A one-dimensional cluster A₃BC with contact forces

The real line holds three bosons A of mass 2, one particle B of mass 1 and one particle C of mass 1. H = Σpᵢ²/2mᵢ + Σgᵢⱼδ(xᵢ − xⱼ) over ten pairs (ħ = 1), where g(AA) = −3, g(AB) = −1, g(AC) = −3 and g(BC) = −3. Is A₃BC stable, and where is the bottom E of its spectrum?

Decimal bounds, including those on the margin of stability, are rounded outwards (lower ones down, upper ones up). Percentages come from the printed bounds.

A pair of reduced mass μ has the cusp exp(−κ|x|), with κ = −μg: κ(AA) = 3 × 1 = 3, κ(AB) = 1 × 2/3 = 2/3, κ(AC) = 3 × 2/3 = 2 and κ(BC) = 3 × 1/2 = 3/2. So A₂ is bound at −½ × 3 × 3 = −9/2, AB is bound at −½ × 2/3 × 1 = −1/3, AC is bound at −½ × 2 × 3 = −3 and BC is bound at −½ × 3/2 × 3 = −9/4.

Hall–Post: the internal kinetic energy is the sum of the pairs' relative ones with weights (mᵢ + mⱼ)/8, and each weight divides that pair's energy. That gives E ≥ −3 × (9/2)/(1/2) − 3 × (1/3)/(3/8) − 3 × 3/(3/8) − (9/4)/(1/4) = −188/3 ≥ −62.6667.

Barta: E is at least the least Hψ/ψ of any positive ψ. The product ψ of the ten cusps cancels every δ, and decays in each gap at the rate a = Σκ of the pairs spanning it. With vᵢ = −∂ᵢ ln ψ/mᵢ, the ten orderings up to reflection have
ordering | a | v | Hψ/ψ = −Σ½mv² | probability
AAABC | 26/3, 34/3, 8, 15/2 | −13/3, −4/3, 5/3, 1/2, 15/2 | −619/12 | 0.0905
AAACB | 26/3, 34/3, 8, 7/2 | −13/3, −4/3, 5/3, 9/2, 7/2 | −475/12 | 0.1939
AABAC | 26/3, 34/3, 73/6, 15/2 | −13/3, −4/3, −5/6, 7/3, 15/2 | −1961/36 | 0.0595
AABCA | 26/3, 34/3, 73/6, 26/3 | −13/3, −4/3, −5/6, 7/2, 13/3 | −1649/36 | 0.0515
AACAB | 26/3, 34/3, 65/6, 7/2 | −13/3, −4/3, 1/2, 11/3, 7/2 | −161/4 | 0.1432
AACBA | 26/3, 34/3, 65/6, 26/3 | −13/3, −4/3, 1/2, 13/6, 13/3 | −1505/36 | 0.0578
ABAAC | 26/3, 65/6, 73/6, 15/2 | −13/3, −13/6, −2/3, 7/3, 15/2 | −1985/36 | 0.0622
ABACA | 26/3, 65/6, 73/6, 26/3 | −13/3, −13/6, −2/3, 7/2, 13/3 | −1673/36 | 0.0539
ACAAB | 26/3, 73/6, 65/6, 7/2 | −13/3, −7/2, 2/3, 11/3, 7/2 | −539/12 | 0.1334
BAAAC | 7/2, 65/6, 73/6, 15/2 | −7/2, −11/3, −2/3, 7/3, 15/2 | −643/12 | 0.1541
The least value, in ABAAC, proves E ≥ −1985/36 ≥ −55.1389. The probabilities go as 1/Πa, and averaging with their unrounded values gives E ≤ −46.3078.

The v need not be a gradient. Squaring ∂ᵢ + mᵢvᵢ proves E ≥ −max Σ½mv² whenever the separation speeds of two neighbours, before and after their exchange, add up to at least −2g: 6 for AA, 2 for AB, 6 for AC and 6 for BC. The optimum rounds to this, with v reversed and negated in mirror images.
ordering | v | Σ½mv²
AAABC | −4.29, −1.29, 1.71, 0.92, 6.83 | 46.73995
AAACB | −4.55, −1.55, 1.45, 4.6, 4.69 | 46.78555
AABAC | −4.18, −1.18, −0.52, 2.27, 6.73 | 46.79935
AABCA | −4.34, −1.34, −0.91, 3.05, 4.59 | 46.7646
AACAB | −4.62, −1.62, 0.92, 3.77, 4.05 | 46.80615
AACBA | −4.56, −1.56, 0.67, 2.71, 4.43 | 46.7486
ABAAC | −4.03, −2, −0.66, 2.34, 6.72 | 46.7313
ABACA | −4.2, −2.33, −0.76, 3.01, 4.63 | 46.899
ACAAB | −4.71, −2.84, 0.62, 3.62, 3.75 | 46.73695
BAAAC | −3.49, −3.52, −0.52, 2.48, 6.61 | 46.7473
In BAAAC, for instance, BA has −0.03 + 2.03 = 2 with ABAAC, AA has 2 × 3 = 6 and AC has 4.13 + 1.87 = 6 with BAACA. Hence E ≥ −46.899.

For an upper bound, let the rate in a gap depend freely on the two groups that it separates: a = 8.9 for A–A₂BC, 3.9 for B–A₃C, 6.9 for C–A₃B, 11.7 for A₂–ABC, 11 for AB–A₂C, 12 for AC–A₂B and 8.4 for BC–A₃.
ordering | probability, rounded to sum to 1 | v | Σ½mv² | contacts Σga
AAABC | 0.0971 | −4.45, −1.4, 1.65, 1.5, 6.9 | 49.42 | −26.7 − 35.1 − 8.4 − 20.7 = −90.9
AAACB | 0.1719 | −4.45, −1.4, 1.65, 4.5, 3.9 | 42.22 | −26.7 − 35.1 − 25.2 − 11.7 = −98.7
AABAC | 0.0680 | −4.45, −1.4, −0.3, 2.55, 6.9 | 52.12 | −26.7 − 11.7 − 12 − 20.7 = −71.1
AABCA | 0.0527 | −4.45, −1.4, −0.3, 3.1, 4.45 | 46.42 | −26.7 − 11.7 − 36 − 26.7 = −101.1
AACAB | 0.1313 | −4.45, −1.4, 0.7, 3.55, 3.9 | 42.22 | −26.7 − 35.1 − 33 − 3.9 = −98.7
AACBA | 0.0575 | −4.45, −1.4, 0.7, 2.1, 4.45 | 44.02 | −26.7 − 35.1 − 33 − 8.9 = −103.7
ABAAC | 0.0723 | −4.45, −2.1, −0.5, 2.55, 6.9 | 52.57 | −8.9 − 11 − 36 − 20.7 = −76.6
ABACA | 0.0561 | −4.45, −2.1, −0.5, 3.1, 4.45 | 46.87 | −8.9 − 11 − 36 − 26.7 = −82.6
ACAAB | 0.1280 | −4.45, −3.1, 0.5, 3.55, 3.9 | 45.07 | −26.7 − 36 − 33 − 3.9 = −99.6
BAAAC | 0.1651 | −3.9, −3.55, −0.5, 2.55, 6.9 | 50.77 | −3.9 − 33 − 36 − 20.7 = −93.6
The unrounded entries give E ≤ −46.5529, and sums of 3, 8 and 24 such functions, with identical particles told apart and then symmetrized, give −46.5818, −46.6203 and −46.6327 (4.0 s).

Against E ≤ −46.6327, relative gaps are 34% for Hall–Post, 18% for Barta and 0.30% for the unrounded v, whose bound is −46.7704 (30 ms). Uncertified, the optimum's multipliers (and the trial state) give probability 0.178 (0.171) to BAAAC, 0.153 (0.165) to AAACB and 0.123 (0.128) to AACAB, the trial state's three likeliest orderings, while ⟨δ⟩ is 4.75 (4.76) for AA, 2.52 (2.57) for AB, 3.89 (3.85) for AC and 2.74 (2.67) for BC.

The same bound on the fragments gives thresholds of at least −37.3302 for B + A₃C, at least −20.8793 for C + A₃B, at least −20.3329 for A + A₂BC, −81/4 for BC + A₃, at least −14.2790 for AB + A₂C, at least −11.4791 for A₂ + ABC and at least −8.7933 for AC + A₂B. So A₃BC is stable, by at least 9.3025, or about 20% of |E|.